Is there a complete gap above band 4 of a simple cubic lattice with space group Pn3̄m?

An atom in the infinite continuum has H = −∇² + V with

V = 4 cos x cos y cos z − 1.5 (cos 2x sin y sin z + cyclic).

Lengths are in units of a/2π and energies of (2πħ/a)²/2m, for a cube of side a. Reciprocal vectors G = (h, j, l) have integer entries, and |G|² = h² + j² + l². Bound Δ = min E₅(k) − max E₄(k), over the whole Brillouin zone of the primitive cell. “+ cyclic” adds the two images, under x → y → z → x, of all the terms before it in its sum.

Bounds are rounded outwards (lower ones down, upper ones up), and squared distances are rounded up. Percentages and bounds on Δ come from the printed numbers, unless marked “before rounding” or “by slope”.

Term by term V ≥ −(4×1 + 1.5×3) = −8.5, and subdividing the cell proves V ≥ v = −4.01. Treated as separate oscillators (uncertified), the wells give Δ ≈ 1.4.

well at (in units of π) | per primitive cell | V | curvatures κ | quanta √(2κ) | lowest level
(0, 0, 1) | 4 | −4.00 | 1.00, 5.50, 5.50 | 1.41, 3.32, 3.32 | 0.03
(1/2, 1/2, 7/6) | 12 | −2.25 | 1.04, 4.50, 7.96 | 1.44, 3.00, 3.99 | 1.97

Symmetry and time reversal leave 1/48 of the zone, a tetrahedron with corners Γ = (0, 0, 0), X = (1/2, 0, 0), M = (1/2, 1/2, 0) and R = (1/2, 1/2, 1/2), where |k|² ≤ 3/4. Plane waves up to a cutoff give upper bounds. On the rest H(k) ≥ d(G) = (|G| − |k|max)² − 4.01. If every d exceeds 0.9, subtracting Σ V|G⟩⟨G|V/(d − 0.9) over them (Schur) gives a lower matrix, whose levels below 0.9 are lower bounds at every k. Where a coarse search puts the edges, the two matrices give:

G² up to | waves | least d | E₄ at X | E₅ at Γ
3 | 27 | (√4 − 0.866)² − 4.01 ≈ −2.7 | ≤ 0.049, no lower bound | ≤ 0.808, no lower bound
6 | 81 | (√8 − 0.866)² − 4.01 ≈ −0.2 | ≤ −0.282, no lower bound | ≤ 0.512, no lower bound
10 | 147 | (√11 − 0.866)² − 4.01 ≈ 2.0 | [−0.452, −0.350] | [0.355, 0.484]
16 | 257 | (√17 − 0.866)² − 4.01 ≈ 6.6 | [−0.3747, −0.3681] | [0.4601, 0.4641]
22 | 461 | (√24 − 0.866)² − 4.01 ≈ 12.3 | [−0.37093, −0.37057] | [0.46227, 0.46272]

With 461 waves, the symmetry points and corners show that Δ ≤ 0.463 + 0.371 = 0.834:

k | levels for V = 0 | lower bands, roughly | E₄ | E₅
Γ | 0, 1 (×6) | −0.79, −0.37, −0.37 | [−0.376, −0.374] | [0.462, 0.463]
X | 1/4 (×2), 5/4 (×8) | −0.62, −0.62, −0.37 | [−0.371, −0.370] | [0.714, 0.715]
M | 1/2 (×4), 3/2 (×8) | −0.52, −0.52, −0.49 | [−0.493, −0.492] | [0.760, 0.761]
R | 3/4 (×8) | −0.54, −0.48, −0.48 | [−0.478, −0.476] | [0.529, 0.531]

In between, use that H(k) − |k|² is affine in k. Cut the domain into eight cells and freeze the four lowest states of each centre. Their top Ritz value is at least E₄ and convex in k, so the corners prove E₄ ≤ −0.283:

corners (worst 6 cells) | top Ritz value there
Γ, (1/4, 0, 0), (1/4, 1/4, 0), (1/4, 1/4, 1/4) | −0.283, −0.327, −0.347, −0.356
(1/4, 1/4, 1/4), X, (1/2, 1/4, 0), (1/2, 1/4, 1/4) | −0.359, −0.284, −0.368, −0.400
(1/4, 0, 0), X, (1/4, 1/4, 0), (1/4, 1/4, 1/4) | −0.332, −0.291, −0.355, −0.354
(1/4, 1/4, 0), X, (1/2, 1/4, 0), (3/8, 1/8, 1/8) | −0.353, −0.308, −0.381, −0.369
(1/4, 1/4, 0), (1/2, 1/4, 0), M, (1/4, 1/4, 1/4) | −0.348, −0.382, −0.408, −0.330
(1/4, 1/4, 1/4), (1/2, 1/4, 0), M, (1/2, 1/4, 1/4) | −0.335, −0.385, −0.412, −0.388

For E₅, cut the domain afresh, and in each cell add to the lower matrix a large multiple of the projector on the centre's four lowest states. That has rank four, so the least eigenvalue μ is still at most E₅. For any point c, μ − |k − c|² is concave in k, so its least value at the corners bounds the whole cell. With rounded entries this gives E₅ ≥ 0.443:

corners (worst 6 cells) | μ there | c | squared distance to c | least difference
(1/4, 1/4, 1/4), (1/2, 1/4, 1/4), M, R | 0.590, 0.604, 0.713, 0.446 | (0.47, 0.47, 0.47) | 0.146, 0.098, 0.223, 0.003 | 0.443
Γ, (1/8, 0, 0), (1/8, 1/8, 0), (1/8, 1/8, 1/8) | 0.449, 0.479, 0.502, 0.516 | Γ | 0, 0.016, 0.032, 0.047 | 0.449
(1/8, 0, 0), (1/4, 0, 0), (1/8, 1/8, 0), (1/8, 1/8, 1/8) | 0.479, 0.533, 0.501, 0.514 | (1/8, 0, 0) | 0, 0.016, 0.016, 0.032 | 0.479
(1/8, 1/8, 0), (1/4, 0, 0), (1/4, 1/4, 0), (1/8, 1/8, 1/8) | 0.503, 0.521, 0.599, 0.514 | (0.15, 0.1, 0.02) | 0.002, 0.021, 0.033, 0.013 | 0.500
(1/8, 1/8, 1/8), (1/4, 0, 0), (1/4, 1/4, 0), (1/4, 1/4, 1/4) | 0.519, 0.508, 0.593, 0.601 | (0.2, 0.05, 0.05) | 0.017, 0.008, 0.045, 0.083 | 0.500
(1/4, 0, 0), X, (1/4, 1/4, 0), (1/4, 1/4, 1/4) | 0.523, 0.682, 0.590, 0.576 | (0.25, 0.07, 0.07) | 0.010, 0.073, 0.038, 0.065 | 0.511

Conversely, E₄ ≥ −0.37093 at X and E₅ ≤ 0.46272 at Γ, so Δ ≤ 0.83365. The slack is the distance to that, as a share of its size. Now bisect the worst cell repeatedly, each half keeping its parent's bound if that is better. Here the corner values and distances aren't rounded. For comparison, the last column uses only that √(E + 4.01) has slope at most 1 in k, with at least as many cells.

cells | max E₄ ≤ | min E₅ ≥ | Δ ≥ | slack | time | Δ ≥, by slope
1 + 1 | −0.097 | 0.159 | 0.256 | 69% | 0.2 s | −2.741
8 + 8 | −0.283 | 0.444 | 0.727 | 13% | 2.1 s | −0.973
40 + 40 | −0.352 | 0.462 | 0.814 | 2.4% | 9.7 s | −0.179
200 + 40 | −0.3689 | 0.4622 | 0.8311 | 0.31% | 16 s | 0.291

So 0.8311 ≤ Δ ≤ 0.83365, and the gap is complete. Before rounding, the cutoff's uncertainty in the two levels behind the upper bound makes up 33% of this interval. Discarding the cells whose bounds rule them out puts the minimum within 0.032 of Γ, up to symmetry. The oscillator estimate is about 1.7 times the gap.

The same proof at other depths gives:

V scaled by | max E₄ | min E₅ | Δ
0.25 | [0.951, 0.954] | [0.826, 0.827] | [−0.128, −0.124]
0.5 | [0.570, 0.571] | [0.810, 0.812] | [0.239, 0.242]
0.75 | [0.125, 0.127] | [0.683, 0.684] | [0.556, 0.559]
1 | [−0.37093, −0.3689] | [0.4622, 0.46272] | [0.8311, 0.83365]

The gap opens between 0.25 and 0.5 times this depth.